Quantum free energy of a sextic double well at T = 1/2

With ħ and Boltzmann's constant 1, H = p²/2 + V on the whole line, and V = x⁶ − 2x². Bound F = −T ln Z, where Z = tr e^(−H/T).

Bounds are rounded outwards (lower ones down, upper ones up), and the gaps between them come from the printed numbers, unless stated otherwise.

Take a Gaussian state centred at 0 with variances 2/7 in x and 1 in p. By Wick, ⟨x⁶⟩ = 120/343 and ⟨x²⟩ = 2/7, so ⟨H⟩ = 1/2 + 120/343 − 4/7 = 191/686. The variances' product is (n + ½)² = 2/7, and that Bose occupation n gives the entropy S = (n + 1)ln(n + 1) − n ln n ≈ 0.1513. Any state has ⟨H⟩ − TS ≥ F (Gibbs–Bogoliubov), so F ≤ 0.2028.

Oscillator states |n⟩ of frequency 9/5 have ⟨H⟩ ≈ 0.42867n³ + 0.64300n² + 0.64623n + 0.21595, whose lowest values are 0.216, 1.934, 7.510, 19.516, 40.524. By Peierls's inequality their Boltzmann factors sum to at most Z, so all those with n ≤ 39 together give F ≤ 0.2002.

From below, V = (19/64)x² − 343/256 + P with P = (x² + 7/4)(x² − 7/8)² ≥ 0. Dropping P lowers every level, and leaves a harmonic well with floor −343/256 and ω² = 19/32. The floor plus T ln(2 sinh(ω/2T)), about −1.33984 + 0.26478, gives F ≥ −1.0751.

Golden–Thompson, tr e^(A+B) ≤ tr e^A e^B, puts F above its classical value: Z ≤ √(T/2π) ∫e^(−V/T). The first factor is 0.2821, and interval arithmetic puts the integral at most 9.302, so F ≥ −0.4824. Keeping ω²x²/2 with the kinetic energy, for ω = 1, Mehler's kernel gives Z ≤ √(ω/(2π sinh(ω/T))) ∫exp((κx² − V)/T) with κ = ω²/2 − Tω tanh(ω/2T) ≈ 0.1192. The first factor is 0.20948, and with κ unrounded the integral is at most 10.908, so F ≥ −0.4132.

Jensen's inequality for paths about their centroid (Feynman–Hibbs) smears V with variance 1/(12T) = 1/6 into x⁶ + (5/2)x⁴ − (3/4)x² − 19/72. The same formula then bounds Z from below, with an integral of at least 2.4979, so F ≤ 0.1751. Binding paths to their centroid with frequency ω = 5/2 (Feynman–Kleinert) cuts the variance to v = (T/ω²)(u coth u − 1) ≈ 0.12271, where u = ω/2T, and adds T ln(sinh u/u) − ω²v/2 ≈ 0.0584. The potential is then about x⁶ + 1.841x⁴ − 1.322x² − 0.1593. Unrounded, it gives an integral of at least 2.8644, so F ≤ 0.1066.

Another split, picked for its gap in a larger basis, is V = (19/4)x² − 27/4 + P with P = (x² + 3)(x² − 3/2)². Now keep P, and let Π project on the harmonic well's lowest states. The levels of ΠHΠ bound F from above. Replacing P by the smaller PΠ(ΠPΠ)⁻¹ΠP (Bazley–Fox) bounds it from below, and changes only finitely many harmonic levels, so the rest sum exactly. Gaps are relative to the estimated mean energy above V's minimum, Δ ≈ 1.24.
states | F ≥ | F ≤ | gap/Δ | time
2 | −0.487 | 0.473 | 77% | <0.01 s
4 | −0.025 | 0.039 | 5.2% | <0.01 s
6 | −0.005 | 0.032 | 3.0% | <0.01 s
8 | 0.0004 | 0.0081 | 0.62% | <0.01 s
12 | 0.00361 | 0.00458 | 0.078% | <0.01 s
16 | 0.003829 | 0.003899 | 0.0056% | <0.01 s
24 | 0.0038456 | 0.0038474 | 0.00015% | <0.01 s
32 | 0.0038458 | 0.0038461 | 2.4×10⁻⁵% | <0.01 s
With 12 states the first levels lie in [0.0478, 0.0488], [1.241, 1.243], [3.83, 3.85], [7.05, 7.08], [10.79, 10.90]. With the first split, 12 states would leave an unrounded gap of 17% of Δ.

These are the bounds on F over a range of temperatures, with each simple method's parameters chosen anew.
T | harmonic: F ≥ | classical: F ≥ | Mehler: F ≥ | 32 states | Gaussian: F ≤ | Peierls: F ≤ | Hibbs: F ≤ | Kleinert: F ≤
2 | −2.652 | −1.313 | −1.244 | [−1.056, −1.055] | −0.573 | −0.740 | −1.031 | −1.038
1 | −1.478 | −0.592 | −0.524 | [−0.235, −0.234] | 0.064 | 0.012 | −0.162 | −0.187
1/2 | −1.076 | −0.483 | −0.414 | [0.003, 0.004] | 0.203 | 0.201 | 0.176 | 0.107
1/4 | −0.961 | −0.592 | −0.526 | [0.045, 0.046] | 0.216 | 0.216 | 0.479 | 0.197
1/8 | −0.941 | −0.747 | −0.673 | [0.048, 0.049] | 0.216 | 0.216 | 3.596 | 0.214